Is there a bond in the 4fδ state of an electron and the charges 1.2 and 0.8?

An electron in ℝ³ has H = −½Δ − 1.2/r_A − 0.8/r_B in atomic units, with A and B fixed R apart. In ξ = (r_A+r_B)/R and η = (r_B−r_A)/R, the level that becomes 4f in the united atom, 4fδ, has axial angular momentum m = 2, no node in ξ and one node in η. With its energy E(R), does W = E + 0.96/R have a well, or dip under its limit at infinite R?

Bounds are rounded outwards (lower ones down, upper ones up), with the well's depth rounded down and distances after "good to" up. The percentage comes from the printed numbers.

3dδ and 4fδ never cross, so at large R they end at −2/25 (n = 3 on A) and −9/200 (n = 4 on A), 4fδ with parabolic numbers n₁ = 0, n₂ = 1. There W ≈ −0.04500 + 4/(25R) − 4/R² + 40/R³ (uncertified), which repels at long range through the charges 0.8 and 0.2 of the fragments.

With E = −2p²/R², 2r_Ar_B(H−E) is the sum of X = −∂(ξ²−1)∂ + 4/(ξ²−1) + p²(ξ²−1) − 2Rξ on ξ > 1 and Y = −∂(1−η²)∂ + 4/(1−η²) + p²(1−η²) − 0.4Rη on |η| < 1. X's lowest eigenvalue α and Y's second β grow with p and cancel at the level, so 4fδ lies above a trial energy exactly when α + β > 0 there. On Laguerre and Legendre series, X and Y are diagonal plus a sum of squares. Dropping the squares beyond a cut gives exact floors under α and β, and zeroing the coefficients beyond it gives ceilings.
An uncertified scan of the curve suggests three distances, and their energies the trial value W = −0.04675, where p² = 0.48R + 0.023375R²:
R = 15, p² ≈ 12.459: α ≥ −19.5 and β ≥ 20.6, so α + β ≥ 1.1.
R = 20, p² ≈ 18.950: α ≤ −25.680 and β ≤ 25.674, so α + β ≤ −0.006.
R = 25, p² ≈ 26.609: α ≥ −31.68 and β ≥ 31.69, so α + β ≥ 0.01.
So W is under −0.04675 at 20 but above it at 15 and 25, and has a minimum between. Shorter cuts at N Laguerre and L Legendre terms show how many that takes:
N | L | W(15) ≥ | W(20) ≤ | W(25) ≥ | well? | time
2 | 3 | −0.063359 | −0.044518 | −0.112211 | undecided | 7 ms
2 | 5 | −0.043393 | −0.046581 | −0.053043 | undecided | 6 ms
2 | 7 | −0.042418 | −0.046682 | −0.047203 | undecided | 6 ms
3 | 9 | −0.041971 | −0.046769 | −0.046716 | yes | 6 ms

Closer triples narrow it. W(22) is at least 6.7×10⁻⁵ under W(21) and 3.6×10⁻⁵ under W(23). W(22.2) is at least 2.0×10⁻⁷ under W(22) and 3.7×10⁻⁶ under W(22.4). W(22.11) is at least 4.8×10⁻⁹ under W(22.1) and 5.1×10⁻⁹ under W(22.12). So a minimum lies within 0.01 of 22.11, where W ≤ −0.04704.

Here are more enclosures along 4fδ. The kinetic energy T, and W's slope, which the virial theorem gives as −(W+T)/R from unrounded values, are uncertified.
R | E | W + 9/200 | T | slope
13 | [−0.1106, −0.1105] | [0.0082, 0.0084] | 0.0814 | −0.0034
18 | [−0.09913, −0.09912] | [−0.00080, −0.00078] | 0.0589 | −0.00073
22 | [−0.09068, −0.09067] | [−0.00205, −0.00203] | 0.0473 | −1.1×10⁻⁵
28 | [−0.08027, −0.08026] | [−0.00099, −0.00097] | 0.0382 | 0.00028
35 | [−0.07156, −0.07155] | [0.00086, 0.00088] | 0.0368 | 0.00021
47.8 | [−0.06330, −0.06329] | [0.00178, 0.00180] | 0.0432 | −5×10⁻⁸
55 | [−0.06072, −0.06071] | [0.00173, 0.00175] | 0.0438 | −1.0×10⁻⁵

To cover the gaps between these points, note that the product RE falls as R grows, with slope −T. So a floor under E at R keeps W ≥ −0.049 inwards as far as (RE + 0.96)/(−0.049):
E(47.8) ≥ −0.0633 gives RW ≥ −2.06574, good to 42.2.
E(42.2) ≥ −0.0661 gives RW ≥ −1.82942, good to 37.4.
E(37.4) ≥ −0.0694 gives RW ≥ −1.63556, good to 33.4.
E(33.4) ≥ −0.0733 gives RW ≥ −1.48822, good to 30.4.
E(30.4) ≥ −0.0769 gives RW ≥ −1.37776, good to 28.2.
E(28.2) ≥ −0.08 gives RW ≥ −1.296, good to 26.5.
E(26.5) ≥ −0.0826 gives RW ≥ −1.2289, good to 25.1.
E(25.1) ≥ −0.085 gives RW ≥ −1.1735, good to 24.
E(24) ≥ −0.0869 gives RW ≥ −1.1256, good to 23.
E(23) ≥ −0.0888 gives RW ≥ −1.0824, good to 22.09.
In all, 21 steps reach 0, the shortest 0.84 long at R = 21.2. W ≥ −0.0474 takes 51 steps (0.3 s). W ≥ −0.0471 takes 127 steps (0.7 s).

So the least W for R ≤ 47.8 is in [−0.0471, −0.04704], a gap of 2.9% of the depth 0.00204 that comes next. 4fδ is bound by at least 0.00204 hartree (0.055 eV) against −9/200, behind a barrier that rises at least 0.0017 above that limit, as W(47.8) ≥ −0.04322. Multiplying both charges by t, at R/t, multiplies E by t² and the repulsion by t³, so it stays bound for t < 1 + 0.00204×22.11/0.96, which is at least 1.046.